Two strictly correlated electrons in a dot of 10 squares

In the continuous plane, the density ρ is constant on unit squares, listed with their lowest corners: A (0,0) 0.1, B (1,0) 0.1, C (0,1) 0.25, D (1,1) 0.4, E (2,1) 0.15, F (0,2) 0.25, G (1,2) 0.4, H (2,2) 0.15, J (0,3) 0.1, K (1,3) 0.1. Pairs at distance d repel with w = 1/d. V is the least mean repulsion of any plan, a joint distribution of the 2 positions with density ρ.

Bounds on V are rounded outwards (lower ones down, upper ones up). Gaps come from the printed numbers.

With ∫rρ = (2.6, 4) and ∫r²ρ ≈ 13.93, the mean d² of a pair is at most about 2(13.93 − 22.76/2) = 5.10, which would need a fixed centre of mass. As w is falling and convex in d², V ≥ 0.442.

A plan on cell centres becomes a continuous one, with the same distances, when all particles slide together across their cells. This one gives V ≤ 0.562:
probability | cells | d² | repulsion, rounded
0.1 | AG | 5 | 0.447
0.1 | BG | 4 | 0.500
0.2 | CG | 2 | 0.707
0.05 | CH | 5 | 0.447
0.1 | DF | 2 | 0.707
0.1 | DH | 2 | 0.707
0.1 | DJ | 5 | 0.447
0.1 | DK | 4 | 0.500
0.15 | EF | 5 | 0.447

For a lower bound, take any plan and round each coordinate up or down at random, independently and without bias, to a mesh of spacing h. That adds a variance of h²/6 on average, so if w″ ≤ κ the repulsion rises by at most κh²/6 for each pair and axis, or κh²/3 in all. Lowering 1/d to (3c² − d²)/(2c³) for d < c makes κ = 2/c³. Whatever the plan, each cell's weight goes equally to its corners, giving node occupations m. So for any potential u on the nodes, the rounded plan costs at least the mesh bound, Σmu + min(repulsion − Σu), minimized over all their configurations. For h = 1 and c = 2.2, with an optimal u rounded:
y = 0, x = 0, 1, 2: m = 0.025, 0.05, 0.025; u = 0, 0.027, 0.01
y = 1, x = 0, 1, 2, 3: m = 0.0875, 0.2125, 0.1625, 0.0375; u = 0.094, 0.187, 0.141, 0.047
y = 2, x = 0, 1, 2, 3: m = 0.125, 0.325, 0.275, 0.075; u = 0.14, 0.281, 0.234, 0.074
y = 3, x = 0, 1, 2, 3: m = 0.0875, 0.2125, 0.1625, 0.0375; u = 0.094, 0.187, 0.141, 0.047
y = 4, x = 0, 1, 2: m = 0.025, 0.05, 0.025; u = 0, 0.027, 0.01
Rounded down, Σmu is 0.3272 and the minimum is 0.1185, with particles at (0, 1) and (2, 3).

Finer meshes, with upper bounds from sliding plans across cells of side h (the best of which stands for V in gap/V), give
h | nodes | c | mesh bound | κh²/3, rounded up | V ≥ | V ≤ | gap/V | time
1 | 18 | 2.2 | 0.445 | 0.063 | 0.382 | 0.562 | 37% | 0.02 s
1/2 | 55 | 2 | 0.474 | 0.021 | 0.453 | 0.507 | 11% | 0.02 s
1/3 | 112 | 2 | 0.4778 | 0.0093 | 0.4685 | 0.4975 | 5.9% | 0.04 s
1/4 | 189 | 1.9 | 0.4835 | 0.0061 | 0.4774 | 0.4948 | 3.5% | 0.08 s
1/6 | 403 | 1.9 | 0.4847 | 0.0027 | 0.4820 | 0.4928 | 2.2% | 0.3 s
1/8 | 697 | 1.9 | 0.4851 | 0.0016 | 0.4835 | 0.4921 | 1.7% | 0.9 s

Averages over the finest plan (uncertified):
one electron in | its partner's position | distance
A, around (0.5, 0.5) | (1.5, 2.4) | 2.1
B, around (1.5, 0.5) | (1.2, 2.5) | 2.1
C, around (0.5, 1.5) | (2.1, 2.5) | 2.0
D, around (1.5, 1.5) | (1.0, 3.1) | 2.0
E, around (2.5, 1.5) | (0.7, 2.3) | 2.0
F, around (0.5, 2.5) | (2.1, 1.5) | 2.0
G, around (1.5, 2.5) | (1.0, 0.9) | 2.0
H, around (2.5, 2.5) | (0.7, 1.7) | 2.0
J, around (0.5, 3.5) | (1.5, 1.6) | 2.1
K, around (1.5, 3.5) | (1.2, 1.5) | 2.1